Bounds from closed walks for the attractive Hubbard model on a branched chain with four sites per cell at n = 1

Spin-½ electrons move on an infinite one-dimensional lattice with sites A, B, C and D in each cell. Each cell's bonds, with the far end's cell offset in brackets, are of three types:
  α: A–C
  β: B–D
  γ: C–D, B–C(1)
Coordination numbers are 1 for A, 2 for B and D, and 3 for C.

  H = −Σ_bonds t T_ij + Σ_sites U d_i,

with T_ij = Σ_σ (c†_iσ c_jσ + h.c.), n_i = n_i↑ + n_i↓ and d_i = n_i↑ n_i↓. Here t = 1 and U = −3. There is n = 1 electron per site, and e is the ground-state energy per site. What do closed walks prove about e and ⟨d⟩?

Bounds are rounded outwards (lower ones down, upper ones up). Gaps come from the printed bounds, as does the percentage after “at least”, which is rounded down.

The Langer–Mattis bound. The lattice is bipartite, so averaging over particle–hole conjugation makes every ⟨n_iσ⟩ = ½. Then b_iσ = (2n_i,−σ − 1)c_iσ has {b, b†} = 1 and ⟨{c, b†}⟩ = 0, so c and b obey Pauli's principle as two orbitals would. Since d = (c†b + b†c)/4 + n_σ/2, H is quadratic in them apart from U/4 per site, and a level ε of the hopping matrix gives the block [[ε, −0.375], [−0.375, 0]] for each spin. Filling the negative levels gives
  e ≥ −0.75 − avg √(ε² + 0.5625),
where avg is the mean over that matrix's spectrum. The Fermi sea in a staggered potential ±Δ, averaged over its sign, has ⟨d_i⟩ = ¼ + m_i², m_i being its staggered shift of ⟨n_i↑⟩. With |U|m² ≥ 2Δm − Δ²/|U|,
  e ≤ −0.75 + Δ²/3 − avg √(ε² + Δ²).

At wave number k the levels solve ε⁴ − 4ε² + (2 cos k)ε + 1 = 0. Let w count the walks of j steps to each site. Then Σw², averaged over the start, is M_2j = avg ε^2j.
  From A, by j:
    1: 1 on C. Σw² = 1.
    2: 1 on B(−1), A, D. Σw² = 3.
    3: 3 on C; 1 on D(−1), B. Σw² = 11.
    4: 4 on B(−1), D; 3 on A; 1 on C(−1), C(1). Σw² = 43.
    5: 11 on C; 5 on D(−1), B; 1 on B(−2), A(−1), A(1), D(1). Σw² = 175.
    6: 16 on B(−1), D; 11 on A; 7 on C(−1), C(1); 1 on D(−2), B(1). Σw² = 733.
  From B (and likewise D), by j:
    1: 1 on D, C(1). Σw² = 2.
    2: 2 on B; 1 on C, A(1), D(1). Σw² = 7.
    3: 4 on C(1); 3 on D; 1 on B(−1), A, B(1). Σw² = 28.
    4: 7 on B; 5 on C, D(1); 4 on A(1); 1 on D(−1), C(2). Σw² = 117.
    5: 16 on C(1); 12 on D; 6 on B(−1), B(1); 5 on A; 1 on C(−1), A(2), D(2). Σw² = 500.
    6: 28 on B; 23 on C; 22 on D(1); 16 on A(1); 8 on C(2); 7 on D(−1); 1 on B(−2), A(−1), B(2). Σw² = 2169.
  From C, by j:
    1: 1 on B(−1), A, D. Σw² = 3.
    2: 3 on C; 1 on D(−1), B. Σw² = 11.
    3: 4 on B(−1), D; 3 on A; 1 on C(−1), C(1). Σw² = 43.
    4: 11 on C; 5 on D(−1), B; 1 on B(−2), A(−1), A(1), D(1). Σw² = 175.
    5: 16 on B(−1), D; 11 on A; 7 on C(−1), C(1); 1 on D(−2), B(1). Σw² = 733.
    6: 43 on C; 23 on D(−1), B; 8 on B(−2), D(1); 7 on A(−1), A(1); 1 on C(−2), C(2). Σw² = 3135.
So M_2 = (1 + 2 × 2 + 3)/4 = 2, M_4 = (3 + 2 × 7 + 11)/4 = 7, M_6 = (11 + 2 × 28 + 43)/4 = 27.5, M_8 = (43 + 2 × 117 + 175)/4 = 113, M_10 = 477 and M_12 = 2051.5.

In x = ε², the square root has negative even derivatives and positive odd ones. So Gauss's quadrature overestimates its mean, and Radau's, with an extra node at x = 0, underestimates it.
  One Gauss node, at M_2: e ≥ −0.75 − √(2 + 0.5625) ≥ −2.3508.
  One Radau node, at M_4/M_2 = 3.5 with weight M_2²/M_4 = 4/7, and Δ = 1.1: −0.75 + 121/300 − (3/7) × 1.1 − (4/7)√(3.5 + 1.21) gives e ≤ −2.0582.
More nodes are zeros of the orthogonal polynomials P_(j+1) = εP_j − a_j P_(j−1), with a_j = 2, 1.5, 1, 13/12, 257/156, 2492/3341. Each sum is of weight × square root, and its bound is certified from unrounded values.
  Gauss, to M_6: 2x² − 9x + 4 = 0 at 0.50000 and 4.00000; 0.57143 × 1.03078 + 0.42857 × 2.13600 ≈ 1.50444, so e ≥ −2.2545.
  Radau, to M_8, Δ = 1.01: 24x² − 134x + 139 = 0 at 1.37684 and 4.20649; 0.28057 × 1.01000 + 0.36268 × 1.54821 + 0.35675 × 2.28617 ≈ 1.66047, so e ≤ −2.0704.
  Gauss, to M_10: 78x³ − 564x² + 1030x − 257 = 0 at 0.29532, 2.53597 and 4.39948; 0.46608 × 0.92619 + 0.26113 × 1.76025 + 0.27279 × 2.22755 ≈ 1.49899, so e ≥ −2.2490.
  Radau, to M_12, Δ = 1: 257x³ − 2050x² + 4464x − 1957 = 0 at 0.58314, 2.91712 and 4.47639; 0.15917 × 1.00000 + 0.35135 × 1.25823 + 0.25395 × 1.97917 + 0.23553 × 2.34017 ≈ 1.65504, so e ≤ −2.0717.
Walks of 16 steps give −2.2484 ≤ e ≤ −2.0717, and of 24 or 32 steps give −2.2483 ≤ e ≤ −2.0718, in <0.1 s. By Radau's rule the lower formula is at most −2.2482.

Anderson's bound instead spreads one cell of H − μN over equivalent terms of an operator h on the sites B0 D0 A1 B1 C1 D1, numbered from 1, and takes its lowest level over all particle numbers. Sites are named by position, so B1 is site B of cell 1. The best weights, at μ = −1.5, round to
  h = −T_35 − (T_12 + T_46)/2 − 2(T_15 + T_56)/2 − 3 d_3 − 6.28(d_1 + d_6)/2 + 0.28(d_2 + d_4)/2 − 3 d_5 + 1.5 n_3 + 3.14(n_1 + n_6)/2 − 0.14(n_2 + n_4)/2 + 1.5 n_5.
With 0, 1, 2, … electrons the lowest levels are about 0.00, −0.46, −1.99, −2.25, −2.59, −2.69, −2.857, −2.69, −2.59, −2.25, −1.99, −0.46, 0.00. The proved minimum gives e ≥ [−2.8569 − 1.5 × 4]/4 ≥ −2.2143.
Below, U varies, and the best bounds' gap is relative to U/2 minus the upper bound.
U | Langer–Mattis | cluster | upper bound | gap
−0.75 | −1.4421 | −1.4804 | −1.4191 | 2.2%
−1.5 | −1.6877 | −1.7034 | −1.6070 | 9.4%
−3 | −2.2483 | −2.2143 | −2.0718 | 25%
−6 | −3.5183 | −3.4344 | −3.3198 | 36%
−12 | −6.3065 | −6.2293 | −6.1648 | 39%
The cluster is better at U = −3, −6 and −12. At large |U| the two formulas tend to U/2 − 4/|U| and U/2 − 2/|U|.

At U = −3, a matrix-product state of bond dimension 100 improves the upper bound to −2.1748, so at least 58% of the gap between the two 32-step bounds lies on the upper side. Thus −2.2143 ≤ e ≤ −2.1748. The lower bound comes from the cluster, as worked above. Since e is concave in U with slope ⟨d⟩, the chord to U = −0.75 gives ⟨d⟩ ≥ (−1.4421 + 2.1748)/2.25 ≥ 0.325, and that to U = −6 gives ⟨d⟩ ≤ (−2.1748 + 3.4344)/3 ≤ 0.420. Uncertified, the lower formula's slope is 0.396, and the best trial state has 0.373.